Gap at charge neutrality of a Dirac cone in a rectangular superlattice with plane group pg

In the infinite plane, H = σ·p + U + mσz with p = −i∇ and

U = 0.4 C₁ + 0.4 C₂ − 0.2 C₃
m = 0.3
C₁ = cos x
C₂ = sin x sin y
C₃ = sin 2y

The coordinates are the phases of the reciprocal basis vectors b₁ and b₂, the second anticlockwise of the first, and energies are in units of ħ|b₁| times the cone's velocity. Reciprocal vectors G = (h, j) have integer entries, and |G|² = h² + 1.5j². Number the bands in order as …, −1, 1, …, continuing from the bare cones. Bound Δ = min E₁(k) − max E₋₁(k). Γ is the point k = 0.

Bounds, including those on ‖W‖ and |k| below, are rounded outwards (lower ones down, upper ones up). Percentages and bounds on Δ come from the printed numbers.

Subdivision bounds the two entries of W = U + mσz: −0.41 ≤ 0.3 + 0.4 C₁ + 0.4 C₂ − 0.2 C₃ ≤ 1.01 and −1.01 ≤ −0.3 + 0.4 C₁ + 0.4 C₂ − 0.2 C₃ ≤ 0.41. So ‖W‖ ≤ 1.01.

H has no lowest level, so a truncated matrix A gives no bound by itself. In the window |E| < 0.74, and for |k| ≤ 0.791, an omitted wave keeps a margin d = |G| − 0.791 − 1.01 − 0.74. If every d is positive, the omitted block of H − E has an inverse between ±1/d, even while W is being switched on. So by the Schur complement, with N states kept, bands −1 and 1 lie between levels N/2 and N/2 + 1 of A − R and the same levels of A + R, where R = Σ W|p⟩⟨p|W/d over the omitted states. A bound counts only if it falls inside the window. Where a coarse search puts the edges:

states | least d | E₋₁ at (0, 0), in A | certified | E₁ at (0, 0), in A | certified
18 | (√4 − 0.791) − 1.75 ≈ −0.54 | −0.2487 | no bound | 0.2487 | no bound
42 | (√9 − 0.791) − 1.75 ≈ 0.46 | −0.2439 | [−0.2448, −0.2431] | 0.2439 | [0.2431, 0.2448]
102 | (√22 − 0.791) − 1.75 ≈ 2.15 | −0.24381 | [−0.24384, −0.24379] | 0.24381 | [0.24379, 0.24384]

In A, E₋₁ is too low with 18 or 42 states, and E₁ is too high with 18 or 42 states. The lattice's symmetries, with the spin turned to match and time reversed for each reflection, leave 1/2 of the zone, a quadrilateral with corners X = (1/2, 0), X′ = (−1/2, 0), S = (1/2, 1/2) and S′ = (−1/2, 1/2).

k | bare cones | E₋₁ | E₁
(0, 0) | 0, 0 | [−0.244, −0.243] | [0.243, 0.244]
X | −0.50, 0.50 | [−0.457, −0.456] | [0.456, 0.457]
(0, 1/2) | −0.61, 0.61 | [−0.571, −0.570] | [0.570, 0.571]
S | −0.79, 0.79 | [−0.638, −0.637] | [0.637, 0.638]

A is affine in k. On a triangle, the top Ritz value of A + R in the centre's states up to band −1 is convex, and so greatest at a corner. Six triangles give E₋₁ ≤ −0.210, as the four worst cells each keep the better bound that the same test gave on a larger cell, from which they were cut:

corners | top Ritz value there | bound kept from a larger cell
(0, 0), X′, (−1/4, 1/8) | −0.173, −0.434, −0.344 | −0.210 on X, X′, (0, 1/4)
(0, 0), (−1/4, 1/8), (0, 1/4) | −0.205, −0.323, −0.320 | −0.210 on X, X′, (0, 1/4)
(0, 1/4), X′, S′ | −0.266, −0.373, −0.572 | –
(1/4, 1/8), (0, 0), (0, 1/4) | −0.323, −0.205, −0.320 | −0.210 on X, X′, (0, 1/4)
X, (0, 0), (1/4, 1/8) | −0.434, −0.173, −0.344 | −0.210 on X, X′, (0, 1/4)
X, S, S′ | −0.250, −0.572, −0.345 | –

For E₁, add to A − R a large multiple of the projector on the centre's states up to band −1. By its rank, the least eigenvalue is still at most the level that bounds E₁. That is concave, and so least at a corner. Six triangles give E₁ ≥ 0.208, as the four worst cells each keep the better bound that the same test gave on a larger cell, from which they were cut:

corners | least eigenvalue there | bound kept from a larger cell
(0, 0), X′, (−1/4, 1/8) | 0.172, 0.433, 0.344 | 0.208 on X, X′, (0, 1/4)
(0, 0), (−1/4, 1/8), (0, 1/4) | 0.205, 0.322, 0.320 | 0.208 on X, X′, (0, 1/4)
(0, 1/4), X′, S′ | 0.266, 0.372, 0.571 | –
(1/4, 1/8), (0, 0), (0, 1/4) | 0.323, 0.205, 0.320 | 0.208 on X, X′, (0, 1/4)
X, (0, 0), (1/4, 1/8) | 0.434, 0.173, 0.344 | 0.208 on X, X′, (0, 1/4)
X, S, S′ | 0.248, 0.571, 0.341 | –

Conversely, E₋₁ ≥ −0.243832 at Γ and E₁ ≤ 0.243832 there too, so Δ ≤ 0.487664. The slack is the distance to that, as a share of its size. Now bisect the worst cell repeatedly, each half keeping its parent's bound if that is better.

triangles | max E₋₁ ≤ | min E₁ ≥ | Δ ≥ | slack | time
6 + 6 | −0.210 | 0.208 | 0.418 | 14% | 0.2 s
24 + 24 | −0.2404 | 0.2404 | 0.4808 | 1.4% | 1.0 s
100 + 100 | −0.243796 | 0.243796 | 0.487592 | 0.015% | 4.2 s

So 0.487592 ≤ Δ ≤ 0.487664. Discarding the cells whose bounds rule them out puts the maximum within 0.019 of Γ and the minimum within 0.019 of Γ, up to symmetry.